Casimir inequalities for the spin-½ Heisenberg ladder with second-neighbour leg bonds

Each cell n ∈ ℤ has spins aₙ and bₙ of length ½ (ħ = 1), and

H = Σₙ [aₙ·aₙ₊₁ + bₙ·bₙ₊₁ + aₙ·bₙ + aₙ·aₙ₊₂ + bₙ·bₙ₊₂].

Bound the ground-state energy per cell, e, in exact rationals by adding angular momenta.

Bounds and percentage ranges are rounded outwards (lower ends down, upper ends up), but a fraction's decimal after ≈ is rounded to the nearest. The gap and percentages come from the printed bounds.

Averaged over n, let x = ⟨aₙ·aₙ₊₁ + bₙ·bₙ₊₁⟩/2, y = ⟨aₙ·bₙ⟩ and z = ⟨aₙ·aₙ₊₂ + bₙ·bₙ₊₂⟩/2, so that e = 2x + y + 2z. A block here is two groups of spins, with one coupling inside each and one between them. The pairs in a group of total length A add up to [A(A + 1) − Σs(s + 1)]/2, and groups of lengths A ≥ B have a scalar product in [−B(A + 1), AB]. A block's lowest level, averaged over its images under the lattice's symmetries, is a linear inequality on the means, and a linear program combines these.

Single bonds give x ≥ −3/4, y ≥ −3/4 and z ≥ −3/4, so e ≥ −3/2 − 3/4 − 3/2 = −15/4 = −3.75.

Blocks of three spins:
- (a₁ + a₂ + a₃)² ≥ 3/4 (spin ½ or more) puts its three pairs' sum at or above (3/4 − 3×3/4)/2, so 2x + z ≥ −3/4 (the last optimum had −9/4).
- a₁·(b₁ + a₃) ≥ −½×(1 + 1), so y + z ≥ −1 (was −3/2).
Then e = (2x + z) + (y + z) ≥ −3/4 − 1 = −7/4 = −1.75. An optimal point is x = −1/4, y = −3/4, z = −1/4. Such blocks of four, five or six gain nothing in x, y and z alone.

Bring in the uncoupled p = ⟨aₙ·bₙ₊₁ + bₙ·aₙ₊₁⟩/2, which must cancel in the end:
- With a₂ + a₃ of length 0 or 1, (a₂ + a₃)·(a₁ + b₂ + b₃ + a₄) + 3 a₂·a₃ is at least 0 − 9/4 = −9/4 or −3 + 3/4 = −9/4, so 5x + 2y + 2z + 2p ≥ −9/4.
- a₃·(a₁ + b₃ + a₅) ≥ −½×(3/2 + 1), so y + 2z ≥ −5/4.
- With a₁ + a₃ of length 0 or 1, −2 b₂·(a₁ + a₃) + a₁·a₃ is at least 0 − 3/4 = −3/4 or −1 + 1/4 = −3/4, so z − 4p ≥ −3/4.
Then e = (1/4)(5x + 2y + 2z + 2p) + (3/8)(2x + z) + (1/2)(y + 2z) + (1/8)(z − 4p) ≥ −9/16 − 9/32 − 5/8 − 3/32 = −25/16 = −1.5625. An optimal point is x = −5/32, y = −3/8, z = −7/16, p = 5/64.

Bring in the uncoupled q = ⟨aₙ·bₙ₊₂ + bₙ·aₙ₊₂⟩/2, r = ⟨aₙ·aₙ₊₃ + bₙ·bₙ₊₃⟩/2 and t = ⟨aₙ·aₙ₊₄ + bₙ·bₙ₊₄⟩/2, which must cancel in the end:
- With a₁ + a₂ + b₃ + a₄ + a₅ of length ½, 3/2 or 5/2, 5 a₃·(a₁ + a₂ + b₃ + a₄ + a₅) + a₁·a₂ + a₁·b₃ + a₁·a₄ + a₁·a₅ + a₂·b₃ + a₂·a₄ + a₂·a₅ + b₃·a₄ + b₃·a₅ + a₄·a₅ is at least −15/4 − 3/2 = −21/4, −25/4 + 0 = −25/4 or −35/4 + 5/2 = −25/4, so 12x + 5y + 11z + 2p + 2q + 2r + t ≥ −25/4.
- With a₂ + a₃ of length 0 or 1, −2 b₁·(a₂ + a₃) + a₂·a₃ is at least 0 − 3/4 = −3/4 or −1 + 1/4 = −3/4, so x − 2p − 2q ≥ −3/4.
- With a₁ + a₂ of length 0 or 1, −2 a₅·(a₁ + a₂) + a₁·a₂ is at least 0 − 3/4 = −3/4 or −1 + 1/4 = −3/4, so x − 2r − 2t ≥ −3/4.
- With a₁ + b₃ + a₅ of length ½ or 3/2, 3 a₃·(a₁ + b₃ + a₅) + a₁·b₃ + a₁·a₅ + b₃·a₅ is at least −9/4 − 3/4 = −3 or −15/4 + 3/4 = −3, so 3y + 6z + 2q + t ≥ −3.
- With a₁ + a₅ of length 0 or 1, −2 b₃·(a₁ + a₅) + a₁·a₅ is at least 0 − 3/4 = −3/4 or −1 + 1/4 = −3/4, so −4q + t ≥ −3/4.
Then e = (1/17)(5x + 2y + 2z + 2p) + (2/17)(12x + 5y + 11z + 2p + 2q + 2r + t) + (3/17)(x − 2p − 2q) + (2/17)(x − 2r − 2t) + (5/51)(3y + 6z + 2q + t) + (1/51)(−4q + t) ≥ −9/68 − 25/34 − 9/68 − 3/34 − 5/17 − 1/68 = −95/68 ≈ −1.3971. An optimal point is x = −67/612, y = −451/612, z = −15/68, p = 65/612, q = 131/612, r = 131/612, t = 65/612.

All two-group blocks of up to six among nine consecutive spins (ordered a₁, b₁, a₂, …), with 9 unknowns, stay at −95/68. The uncoupled p, q, r and t were picked with hindsight, by trying subsets of the means in this program's certificate.

From above, take products of blocks in which two groups at full length are coupled to their least total spin. The projection theorem gives the moments, and a bond between blocks has their product. Periods of 1, 2, 3 and 4 cells were searched.
- Single spins, repeated every four cells: point a₁, a₂, b₃, b₄ up and b₁, b₂, a₃, a₄ down. Then x = (4×1/4 − 4×1/4)/8 = 0, y = −1/4 and z = −1/4, so e ≤ −3/4 = −0.75.
- Pairs: nothing lower was found.
- Up to four spins, repeated every two cells: couple a₁ + b₂ (spin 1) with b₁ + a₂ (spin 1) to a singlet, so that, for example, ⟨a₁·b₁⟩ = −1/2. Then x = (−2×1/2 + 2×0)/4 = −1/4, y = −1/2 and z = 0, so e ≤ −1.

Numerically, weighted clusters of 13 spins certify e ≥ −1.292 (4 s for the best cluster tried), and a matrix-product state of bond dimension 32 certifies e ≤ −1.235 (0.8 s). The gap between the rational bounds −95/68 and −1 is 0.397, about 32% of |e| ≈ 1.235. By the numerical bounds, the rational lower bound's own error is 26 to 41% of that gap.

The matrix-product state has x = −0.1024, y = −0.4814, z = −0.2744, p = 0.0692, q = 0.1777, r = 0.0892 and t = 0.0754 (uncertified). Its excess over −95/68, which includes its own error, is the sum of each inequality's slack times its multiplier:

inequality | slack | multiplier | product
5x + 2y + 2z + 2p ≥ −9/4 | 0.3648 | 1/17 | 0.0215
12x + 5y + 11z + 2p + 2q + 2r + t ≥ −25/4 | 0.3434 | 2/17 | 0.0404
x − 2p − 2q ≥ −3/4 | 0.1538 | 3/17 | 0.0271
x − 2r − 2t ≥ −3/4 | 0.3184 | 2/17 | 0.0375
3y + 6z + 2q + t ≥ −3 | 0.3402 | 5/51 | 0.0334
−4q + t ≥ −3/4 | 0.1146 | 1/51 | 0.0022

These products, from the rounded means, add up to 0.1621.

With coupling J on the z bonds, e = 2x + y + 2Jz. Keep to coupled pairs. Other blocks then matter too:
- a₁·(b₁ + a₂) ≥ −½×(1 + 1), so x + y ≥ −1.
- a₂·(a₁ + b₂ + a₃) ≥ −½×(3/2 + 1), so 2x + y ≥ −5/4.
- a₃·(a₁ + a₅) ≥ −½×(1 + 1), so z ≥ −1/2.

J | optimal x, y, z | e ≥
0 to 3/2 | −1/4, −3/4, −1/4 | −5/4 − (1/2)J
3/2 to 4 | −1/8, −1/4, −1/2 | −1/2 − J